Density-matrix conditions for a C₁₁H₁₁ non-Kekulé triradical with one square in the Hubbard model

The molecule is C₁₁H₁₁, with the SMILES [CH2]C(=C)C=CC1=C([CH2])C=C1[CH2]. Its 11 carbons, numbered in that order, have one π orbital each, and the 11 bonds are 1–2–3, 4–5–6–7–8, 9–10–11, 2–4, 6–10 and 7–9. The Hamiltonian is H = −t Σ hᵢⱼ + U Σ nᵢ↑nᵢ↓, where hᵢⱼ = Σσ (c†ᵢσ cⱼσ + h.c.) hops along a bond. Here t = 1 and U = 1, so energies are in units of t.

We bound E₀, the lowest energy of this finite lattice model with 11 π electrons and any spin, by minimizing ⟨H⟩ under conditions that every two-electron density matrix obeys. The dual solutions are verified in interval arithmetic.

Bounds are rounded outwards (lower ones down, upper ones up, after a tiny safety margin that can shift even round values). Gaps, gains and their percentages come from the printed numbers.

The Hückel levels are ±2.370, ±1.839, ±1 (twice) and 0 (three times), so 11 free electrons leave an open shell, with three in the three orbitals at 0. The best determinant found, with Sᶻ = 3/2, gives E₀ ≤ −10.0564 and a Lanczos vector of spin 3/2 over 213,444 determinants gives E₀ ≤ −10.2048, a correlation energy of 0.1484.

Averaged over spin rotations and the four permutations of the atoms that preserve H, the one- and two-electron density matrices have 1645 distinct entries, which fix ⟨H⟩ and are tied by ⟨Σnᵢ⟩ = 11 and ⟨c†c(Σnᵢ − 11)⟩ = 0. Condition D asks for ⟨A†A⟩ ≥ 0 for every combination A of products cc, which gives blocks of 66 singlet and 55 triplet pairs. Alone, it lets all 55 electron pairs take the ground state of two electrons with the one-body terms divided by 10. That energy is at least −0.4291 for a singlet and −0.4210 for a triplet, so E₀ ≥ 55×(−0.4291) = −23.6005. This puts 9.36 electrons in one orbital.

Q does the same for c†c†, and G for c†c less a constant, with 121 charge and 121 spin operators. T1 and T2 ask for ⟨A†A + AA†⟩ ≥ 0 with A made of ccc or of c†cc, in which three-electron terms cancel. Here their terms lie on at most two atoms or on one of the 15 connected triples. Symmetry splits the blocks further.

conditions | largest block | seconds | E₀ ≥ | gap/correlation energy
DQ | 40 | 3.5 | −10.835 | 425%
DG | 69 | 9.2 | −10.3022 | 66%
DQG | 69 | 11 | −10.2848 | 54%
DQG + T1 | 78 | 13 | −10.2706 | 44%
DQG + T2 terms within a bond | 69 | 11 | −10.2848 | 54%
DQG + T2 terms on any two atoms | 191 | 17 | −10.2661 | 41%
DQG + T1 + T2 | 242 | 26 | −10.2494 | 30%
DQG at Sᶻ = ½, without the spin average | 137 | 120 | −10.2764 | 48%

The optima found violate the missing conditions by these lowest eigenvalues, for A with a unit vector of coefficients over distinct products of spin orbitals.

optimum | Q (singlet, triplet) | G (charge, spin) | T1 (spin ½, 3/2) | T2 (spin ½, 3/2)
D | −4.3, −4.3 | −15, −42 | −3.6, −2.5 | −22, −21
DQ | imposed | −0.24, −0.14 | −0.036, −0.015 | −0.20, −0.15
DG | −0.043, −0.0038 | imposed | −0.028, −0.0031 | −0.042, −0.0055
DQG | imposed | imposed | −0.0037, −0.0025 | −0.0089, −0.0057
DQG + T1 | imposed | imposed | imposed | −0.0075, −0.0051

A most violated T2 operator at the DQG optimum has 7%, 91% and 2% of its weight on one, two and three atoms. Of the 0.0354 that T1 and T2 gain together, T1 alone brings 40% and T2 within bonds 0%. Taking one block out of DQG lowers its unrounded bound by 0.134 for G's spin block, 0.027 for G's charge block, 0.015 for D's singlets and 0.015 for Q's singlets, and by under 0.001 for D's triplets or Q's triplets. Some of the uncertified optimal moments compare with the symmetry-averaged trial state's as follows.

moment | DQ | DQG | all five | trial state
⟨n₁↑n₁↓⟩ | 0.075 | 0.120 | 0.125 | 0.131
⟨n₂↑n₂↓⟩ | 0.133 | 0.212 | 0.218 | 0.221
⟨n₄↑n₄↓⟩ | 0.101 | 0.175 | 0.184 | 0.191
⟨n₅↑n₅↓⟩ | 0.130 | 0.204 | 0.211 | 0.214
⟨n₆↑n₆↓⟩ | 0.102 | 0.179 | 0.187 | 0.197
⟨h₁₂⟩ | 1.211 | 1.208 | 1.208 | 1.216
⟨h₂₄⟩ | 0.853 | 0.917 | 0.926 | 0.914
⟨h₄₅⟩ | 1.327 | 1.327 | 1.332 | 1.338
⟨h₅₆⟩ | 1.213 | 1.234 | 1.241 | 1.242
⟨h₆₇⟩ | 0.709 | 0.745 | 0.747 | 0.742
⟨S₁·S₂⟩ | −0.418 | −0.209 | −0.196 | −0.192
⟨S₂·S₄⟩ | −0.196 | −0.117 | −0.111 | −0.102
⟨S₄·S₅⟩ | −0.449 | −0.230 | −0.225 | −0.220
⟨S₅·S₆⟩ | −0.383 | −0.201 | −0.196 | −0.189
natural occupation 5 | 1.000 | 1.000 | 1.000 | 1.000
natural occupation 6 | 1.000 | 1.000 | 1.000 | 1.000
natural occupation 7 | 1.000 | 1.000 | 1.000 | 1.000

As U varies, the first three rungs give these lower bounds.

U | best determinant | trial spin | E₀ ≤ | DQ | DG | DQG | last gap/correlation energy
−4 | −25.805 | 1/2 | −26.986 | −220.001 | −28.442 | −28.342 | 115%
1 | −10.0564 | 3/2 | −10.2048 | −10.835 | −10.3022 | −10.2848 | 54%
2 | −7.888 | 3/2 | −8.386 | −9.875 | −8.670 | −8.628 | 49%
4 | −4.963 | 3/2 | −5.831 | −8.586 | −6.406 | −6.345 | 59%
8 | −2.677 | 3/2 | −3.385 | −7.016 | −4.059 | −4.007 | 88%
16 | −1.365 | 3/2 | −1.778 | −5.299 | −2.289 | −2.269 | 119%